A waveguide of width 2 with three bulges

x | 0 | 4 | 5 | 8 | 9 | 11 | 15 | 16 | 22 | 26 | 32 | 35 | 37
ceiling | 2 | 4 | 1 | 2 | 3 | 2 | 1 | 3 | 3 | 4 | 3 | 1 | 2
floor | 0 | 0 | 0 | 0 | 0 | 0 | 0 | 0 | 0 | 0 | 0 | 0 | 0

Two hard walls run straight between these heights, and level beyond them. Bound the eigenvalues λₙ of −∇² below the continuum.

Bounds are rounded outwards (lower ones down, upper ones up), and all levels with the potential V are rounded down. Gaps and percentages come from the printed numbers, and those over 300% keep two significant digits.

The continuum's edge is π²/4 = 2.467401. A cross-section of width w costs at least V = π²/w², so the lowest level of −f″ + Vf is a lower bound. Trial states f(x) times the local transverse ground state instead see W = V + (π²(a² + ab + b²)/3 + (a − b)²/4)/w², where a and b are the floor's and ceiling's slopes. So every level of −f″ + Wf is an upper bound (Born–Huang).

x | w | a, b | Ww²
0 to 4 | 2 to 4 | 0, 1/2 | 13π²/12 + 1/16 = 10.75
4 to 5 | 4 to 1 | 0, −3 | 4π² + 9/4 = 41.73
5 to 8 | 1 to 2 | 0, 1/3 | 28π²/27 + 1/36 = 10.26
8 to 9 | 2 to 3 | 0, 1 | 4π²/3 + 1/4 = 13.41
9 to 11 | 3 to 2 | 0, −1/2 | 13π²/12 + 1/16 = 10.75
11 to 15 | 2 to 1 | 0, −1/4 | 49π²/48 + 1/64 = 10.09
15 to 16 | 1 to 3 | 0, 2 | 7π²/3 + 1 = 24.03
16 to 22 | 3 | 0, 0 | π² = 9.870
22 to 26 | 3 to 4 | 0, 1/4 | 49π²/48 + 1/64 = 10.09
26 to 32 | 4 to 3 | 0, −1/6 | 109π²/108 + 1/144 = 9.968
32 to 35 | 3 to 1 | 0, −2/3 | 31π²/27 + 1/9 = 11.44
35 to 37 | 1 to 2 | 0, 1/2 | 13π²/12 + 1/16 = 10.75

At the energy edge − κ², the solution that decays on the left starts with f′/f = κ. By Sturm, a level lies lower exactly if f has a node or ends with f′/f < −κ. In unit steps, integrate with each step's least V at κ = 1.4, and with its largest W at κ = 1.2. The integration carries unrounded values.

to x | w there | least V | f′/f | largest W | f′/f
1 | 5/2 | 1.579 | 1.075 | 2.689 | 1.282
2 | 3 | 1.097 | 0.825 | 1.721 | 0.902
3 | 7/2 | 0.806 | 0.626 | 1.195 | 0.572
4 | 4 | 0.617 | 0.456 | 0.878 | 0.259
5 | 1 | 0.617 | 0.390 | 41.728 | 6.4
6 | 4/3 | 5.552 | 2.211 | 10.263 | 3.044
7 | 5/3 | 3.553 | 1.758 | 5.773 | 2.188
8 | 2 | 2.467 | 1.419 | 3.695 | 1.651
9 | 3 | 1.097 | 0.873 | 3.352 | 1.531
10 | 5/2 | 1.097 | 0.789 | 1.721 | 0.931
11 | 2 | 1.579 | 1.001 | 2.689 | 1.258
12 | 7/4 | 2.467 | 1.372 | 3.295 | 1.493
13 | 3/2 | 3.223 | 1.637 | 4.485 | 1.850
14 | 5/4 | 4.386 | 1.962 | 6.458 | 2.325
15 | 1 | 6.317 | 2.406 | 10.091 | 3.009
16 | 3 | 1.097 | 0.960 | 24.029 | 4.8
17 | 3 | 1.097 | 0.805 | 1.097 | 0.855
18 | 3 | 1.097 | 0.776 | 1.097 | 0.503
19 | 3 | 1.097 | 0.769 | 1.097 | 0.382
20 | 3 | 1.097 | 0.768 | 1.097 | 0.328
21 | 3 | 1.097 | 0.768 | 1.097 | 0.299
22 | 3 | 1.097 | 0.768 | 1.097 | 0.284
23 | 13/4 | 0.934 | 0.683 | 1.121 | 0.294
24 | 7/2 | 0.806 | 0.588 | 0.955 | 0.169
25 | 15/4 | 0.702 | 0.497 | 0.824 | −0.042
26 | 4 | 0.617 | 0.407 | 0.718 | −0.407
27 | 23/6 | 0.617 | 0.368 | 0.678 | −1.495
28 | 11/3 | 0.672 | 0.388 | 0.741 | node
29 | 7/2 | 0.734 | 0.440 | 0.814 | –
30 | 10/3 | 0.806 | 0.508 | 0.897 | –
31 | 19/6 | 0.888 | 0.583 | 0.994 | –
32 | 3 | 0.984 | 0.662 | 1.108 | –
33 | 7/3 | 1.097 | 0.744 | 2.102 | –
34 | 5/3 | 1.813 | 1.094 | 4.119 | –
35 | 1 | 3.553 | 1.721 | 11.443 | –
36 | 3/2 | 4.386 | 1.964 | 10.755 | –
37 | 2 | 2.467 | 1.429 | 4.780 | –

The first ends above −1.4 with no node, so no level is below 0.5074. The second has a node, so λ₁ ≤ 1.028. These and finer steps give these levels, where with V only the first is a bound:

step | levels with V | with W
1 | 0.7648, 1.023, 1.091, 1.200, 1.357, 1.596, 1.640, 1.864, 1.975, 2.192 | 0.8567, 1.133, 1.282, 1.524, 1.816, 1.912, 2.174
1/4 | 0.7910, 1.058, 1.223, 1.240, 1.403, 1.657, 1.848, 1.947, 2.213, 2.301 | 0.8222, 1.097, 1.255, 1.469, 1.608, 1.748, 2.075, 2.295
1/32 | 0.7995, 1.068, 1.230, 1.296, 1.418, 1.676, 1.927, 1.974, 2.294, 2.335 | 0.8131, 1.087, 1.249, 1.455, 1.544, 1.731, 2.052, 2.188, 2.4383

Cutting off a lead 1.5 widths down with a Robin wall of coefficient κ leaves a tail that costs at least its threshold minus κ². So λₙ is at least the smaller of that and the cut region's n-th level, which finite elements bound by Lehmann–Goerisch. The same functions, with tails that decay at the rate κ, give upper bounds. Binding is the edge minus the upper bound.

n | κ | lower | upper | binding/edge | gap/binding
1 | 1.287 | 0.809346 | 0.809347 | 67.2% | 6.0×10⁻⁵%
2 | 1.176 | 1.08246 | 1.08247 | 56.1% | 0.00072%
3 | 1.106 | 1.24361 | 1.24363 | 49.6% | 0.0016%
4 | 1.01 | 1.44623 | 1.44624 | 41.4% | 0.00098%
5 | 0.9991 | 1.46897 | 1.46900 | 40.5% | 0.0030%
6 | 0.8656 | 1.71795 | 1.71796 | 30.4% | 0.0013%
7 | 0.6607 | 2.03069 | 2.03071 | 17.7% | 0.0046%
8 | 0.6183 | 2.08493 | 2.08495 | 15.5% | 0.0052%
9 | 0.2418 | 2.40890 | 2.40891 | 2.37% | 0.017%
10 | 0.1161 | 2.453858 | 2.453904 | 0.55% | 0.34%

Neumann cuts at x = 0 and 37 leave level 11 at or above 2.812, so exactly ten levels lie below the edge. Of the binding energies of the first ten, in steps of 1/32, V gives 101%, 101%, 101%, 115%, 105%, 106%, 124%, 129%, 296% and 980%, and W gives 100%, 100%, 100%, 99%, 92%, 98%, 95%, 73%, 50% and nothing.